Testing second-order perturbation theory for a quadratic-plus-sextic potential in two dimensions

(a) A particle in two dimensions has H = −∇² + V with V = r⁶/40 + r² (ħ²/2m = 1). E₀ is its lowest energy. Let C be the energy through second order in P = r⁶/40. First order is too high and the second-order term is negative, which suggests E₀ ≥ C. Prove or refute this.
(b) As in (a), with V = r⁶/12 + r² and P = r⁶/12.

Bounds are rounded outwards (lower ones down, upper ones up), and in the proof C is rounded towards E₀. Gaps and percentages come from the rounded numbers as printed.

(a) The ground state has no node, so work among radial states. Here ∇²ψ = ψ″ + ψ′/r, with weight r.

Without P the state is φ = e^(−r²/2), at energy 2. Averaging over the normalized φ², ⟨rⁿ⁺²⟩/⟨rⁿ⟩ = (n + 2)/2, so ⟨r²⟩ = 1, ⟨r⁴⟩ = 2, ⟨r⁶⟩ = 6, ⟨r⁸⟩ = 24, ⟨r¹⁰⟩ = 120 and ⟨r¹²⟩ = 720. Then the first order is ⟨r⁶/40⟩ = 3/20. The correction gφ solves −∇²g + 2rg′ = 3/20 − r⁶/40, and matching powers gives g = −r⁶/480 − 3r⁴/320 − 3r²/80. The second order is
  ⟨g(P − 3/20)⟩ = ⟨−r¹²/19200 − 3r¹⁰/12800 − 3r⁸/3200 + r⁶/3200 + 9r⁴/6400 + 9r²/1600⟩ = −3/80 − 9/320 − 9/400 + 3/1600 + 9/3200 + 9/1600 = −249/3200
so C = 2 + 3/20 − 249/3200 = 6631/3200 < 2.0722.

For real W(r), integrating ‖ψ′ + Wψ‖² by parts gives H = A†A + U, with A = d/dr + W and U = V + div W − W², where div W = W′ + W/r (it is enough to treat ψ that vanish near r = 0). As A†A ≥ 0, E₀ ≥ inf U, and a number lies under U if the difference can be written with no negative term. With W = br³ + ar, U = (1/40 − b²)r⁶ − 2abr⁴ + (−a² + 4b + 1)r² + 2a, and inf U is largest near a = 1.04 and b = 0.0403. For W = r³/25 + 26r/25,
  div W = 4r²/25 + 52/25 and W² = r⁶/625 + 52r⁴/625 + 676r²/625
  U = 117r⁶/5000 − 52r⁴/625 + 49r²/625 + 52/25
  U − 52/25 = 117r⁶/5000 − 52r⁴/625 + 49r²/625 = (117/5000)r²(r² − 16/9)² + r²/225 ≥ 0
so E₀ ≥ 52/25 = 2.08. That exceeds C, so the claim is true here.

Upper bound. The mean energy of any trial state is at least E₀. The state ψ = e^(−ar²/2) has ⟨rⁿ⁺²⟩/⟨rⁿ⟩ = (n + 2)/(2a), and kinetic energy a. So ⟨H⟩ = a + 3/(20a³) + 1/a, which has a minimum near a = 1.16, and a = 6/5 gives E₀ ≤ 6/5 + 25/288 + 5/6 = 3053/1440 < 2.1202.

A more flexible state does better. Take ψ = (1 + r²/4)φ with φ = e^(−3r²/4), so that ψ′/φ = −3r³/8 − r. Averaging over the normalized φ², ⟨rⁿ⁺²⟩/⟨rⁿ⟩ = (n + 2)/3, so ⟨r²⟩ = 2/3, ⟨r⁴⟩ = 8/9, ⟨r⁶⟩ = 16/9, ⟨r⁸⟩ = 128/27 and ⟨r¹⁰⟩ = 1280/81. Then
  norm = ⟨r⁴/16 + r²/2 + 1⟩ = 1/18 + 1/3 + 1 = 25/18
  kinetic = ⟨9r⁶/64 + 3r⁴/4 + r²⟩ = 1/4 + 2/3 + 2/3 = 19/12
  potential = ⟨r¹⁰/640 + r⁸/80 + 7r⁶/80 + r⁴/2 + r²⟩ = 2/81 + 8/135 + 7/45 + 4/9 + 2/3 = 547/405
and E₀ ≤ (19/12 + 547/405)/(25/18) = 4753/2250 < 2.1125.

So 2.0800 ≤ E₀ ≤ 2.1125, a gap of 1.5% of the zero-point energy. Numerically (uncertified) E₀ ≈ 2.11139. On the same scale the lower bound misses it by 1.5%, and the upper bounds 2.1202 and 2.1125 by 0.42% and 0.053%. C ≈ 2.07219 lies below the numerical E₀ by 1.9% of that scale.

(b) Without P the state is φ = e^(−r²/2), at energy 2. Averaging over the normalized φ², ⟨rⁿ⁺²⟩/⟨rⁿ⟩ = (n + 2)/2, so ⟨r²⟩ = 1, ⟨r⁴⟩ = 2, ⟨r⁶⟩ = 6, ⟨r⁸⟩ = 24, ⟨r¹⁰⟩ = 120 and ⟨r¹²⟩ = 720. Then the first order is ⟨r⁶/12⟩ = 1/2. The correction gφ solves −∇²g + 2rg′ = 1/2 − r⁶/12, and matching powers gives g = −r⁶/144 − r⁴/32 − r²/8. The second order is
  ⟨g(P − 1/2)⟩ = ⟨−r¹²/1728 − r¹⁰/384 − r⁸/96 + r⁶/288 + r⁴/64 + r²/16⟩ = −5/12 − 5/16 − 1/4 + 1/48 + 1/32 + 1/16 = −83/96
so C = 2 + 1/2 − 83/96 = 157/96 < 1.636.

With W = ar, U = r⁶/12 + (1 − a²)r² + 2a, and inf U is largest near a = 1.10. For W = r,
  div W = 2 and W² = r²
  U = r⁶/12 + 2
  U − 2 = r⁶/12 ≥ 0
so E₀ ≥ 2. That exceeds C, so the claim is true here.

Upper bound. The state ψ = e^(−ar²/2) has ⟨rⁿ⁺²⟩/⟨rⁿ⟩ = (n + 2)/(2a), and kinetic energy a. So ⟨H⟩ = a + 1/(2a³) + 1/a, which has a minimum near a = 1.35, and a = 4/3 gives E₀ ≤ 4/3 + 27/128 + 3/4 = 881/384 < 2.295.

A more flexible state does better. Take ψ = (1 + 7r²/12)φ with φ = e^(−r²), so that ψ′/φ = −7r³/6 − 5r/6. Averaging over the normalized φ², ⟨rⁿ⁺²⟩/⟨rⁿ⟩ = (n + 2)/4, so ⟨r²⟩ = 1/2, ⟨r⁴⟩ = 1/2, ⟨r⁶⟩ = 3/4, ⟨r⁸⟩ = 3/2 and ⟨r¹⁰⟩ = 15/4. Then
  norm = ⟨49r⁴/144 + 7r²/6 + 1⟩ = 49/288 + 7/12 + 1 = 505/288
  kinetic = ⟨49r⁶/36 + 35r⁴/18 + 25r²/36⟩ = 49/48 + 35/36 + 25/72 = 337/144
  potential = ⟨49r¹⁰/1728 + 7r⁸/72 + 61r⁶/144 + 7r⁴/6 + r²⟩ = 245/2304 + 7/48 + 61/192 + 7/12 + 1/2 = 3809/2304
and E₀ ≤ (337/144 + 3809/2304)/(505/288) = 9201/4040 < 2.278.

So 2.000 ≤ E₀ ≤ 2.278, a gap of 12% of the zero-point energy. Numerically (uncertified) E₀ ≈ 2.2718. On the same scale the lower bound misses it by 12%, and the upper bounds 2.295 and 2.278 by 1.0% and 0.27%. C ≈ 1.6354 lies below the numerical E₀ by 28% of that scale.